Squares of spin sums for a Heisenberg magnet on a tetrahedron

Site i has spin sᵢ and spin vector Sᵢ (ħ = 1). Enclose the lowest eigenvalue E₀ of
  (a) H = S₁·S₂ + S₁·S₃ + S₁·S₄ + S₂·S₃ + S₂·S₄ + S₃·S₄, with all spins 3/2
  (b) H = S₁·S₂ + S₁·S₃ + S₁·S₄ + S₂·S₃ + S₂·S₄ + S₃·S₄, with all spins 1
  (c) H = S₁·S₂ + S₁·S₃ + S₁·S₄ + S₂·S₃ + S₂·S₄ + S₃·S₄, with all spins 5/2
  (d) H = 2S₁·S₂ + S₁·S₃ + S₁·S₄ + S₂·S₃ + S₂·S₄ + 2S₃·S₄, with all spins 2

(a) Each Sᵢ² is a number, so any diagonal may be added to the matrix of couplings. The diagonal (1, 1, 1, 1) makes it positive semidefinite:
  2H + S₁² + S₂² + S₃² + S₄² = (S₁ + S₂ + S₃ + S₄)².
So E₀ ≥ −[15/4 + 15/4 + 15/4 + 15/4]/2 = −15/2 = −7.5.

For an upper bound, take coherent spins in a plane, with sites 1 to 4 at 0°, 0°, 180°, 180°. Each bond gives its coupling times sᵢsⱼ times a cosine. Leaving out any zeros, ⟨H⟩ = 9/4 + (9/4)·(−1) + (9/4)·(−1) + (9/4)·(−1) + (9/4)·(−1) + 9/4 = −9/2 = −4.5. For classical vectors of lengths sᵢ the same identity gives H ≥ −9/2, so this is a classical ground state.

To do better, take the state with
  the singlets S₁·S₂ = S₃·S₄ = −15/4
A bond between separate factors of the state gives ⟨Sᵢᶻ⟩⟨Sⱼᶻ⟩. This gives ⟨H⟩ = −15/4 − 15/4 = −15/2 = −7.5. The bounds meet, so E₀ = −15/2 = −7.5.

(b) The diagonal (1, 1, 1, 1) makes the couplings positive semidefinite:
  2H + S₁² + S₂² + S₃² + S₄² = (S₁ + S₂ + S₃ + S₄)².
So E₀ ≥ −[2 + 2 + 2 + 2]/2 = −4.

For an upper bound, take coherent spins in a plane, with sites 1 to 4 at 0°, 0°, 180°, 180°. Then ⟨H⟩ = 1 − 1 − 1 − 1 − 1 + 1 = −2. For classical vectors the same identity gives H ≥ −2, so this is a classical ground state.

To do better, take the state with
  the singlets S₁·S₂ = S₃·S₄ = −2
This gives ⟨H⟩ = −2 − 2 = −4. The bounds meet, so E₀ = −4.

(c) The diagonal (1, 1, 1, 1) makes the couplings positive semidefinite:
  2H + S₁² + S₂² + S₃² + S₄² = (S₁ + S₂ + S₃ + S₄)².
So E₀ ≥ −[35/4 + 35/4 + 35/4 + 35/4]/2 = −35/2 = −17.5.

For an upper bound, take coherent spins in a plane, with sites 1 to 4 at 0°, 0°, 180°, 180°. Then ⟨H⟩ = 25/4 + (25/4)·(−1) + (25/4)·(−1) + (25/4)·(−1) + (25/4)·(−1) + 25/4 = −25/2 = −12.5. For classical vectors the same identity gives H ≥ −25/2, so this is a classical ground state.

To do better, take the state with
  the singlets S₁·S₂ = S₃·S₄ = −35/4
This gives ⟨H⟩ = −35/4 − 35/4 = −35/2 = −17.5. The bounds meet, so E₀ = −35/2 = −17.5.

(d) The diagonal (2, 2, 2, 2) makes the couplings positive semidefinite:
  2H + 2S₁² + 2S₂² + 2S₃² + 2S₄² = (1/2)(2S₁ + 2S₂ + S₃ + S₄)² + (3/2)(S₃ + S₄)².
So E₀ ≥ −[2·6 + 2·6 + 2·6 + 2·6]/2 = −24.

For an upper bound, take coherent spins in a plane, with sites 1 to 4 at 0°, 180°, 240°, 60°. Then ⟨H⟩ = 8·(−1) + 4·(−1/2) + 4·(1/2) + 4·(1/2) + 4·(−1/2) + 8·(−1) = −16. For classical vectors the same identity gives H ≥ −16, so this is a classical ground state.

To do better, take the state with
  the singlets S₁·S₂ = S₃·S₄ = −6
This gives ⟨H⟩ = 2·(−6) + 2·(−6) = −24. The bounds meet, so E₀ = −24.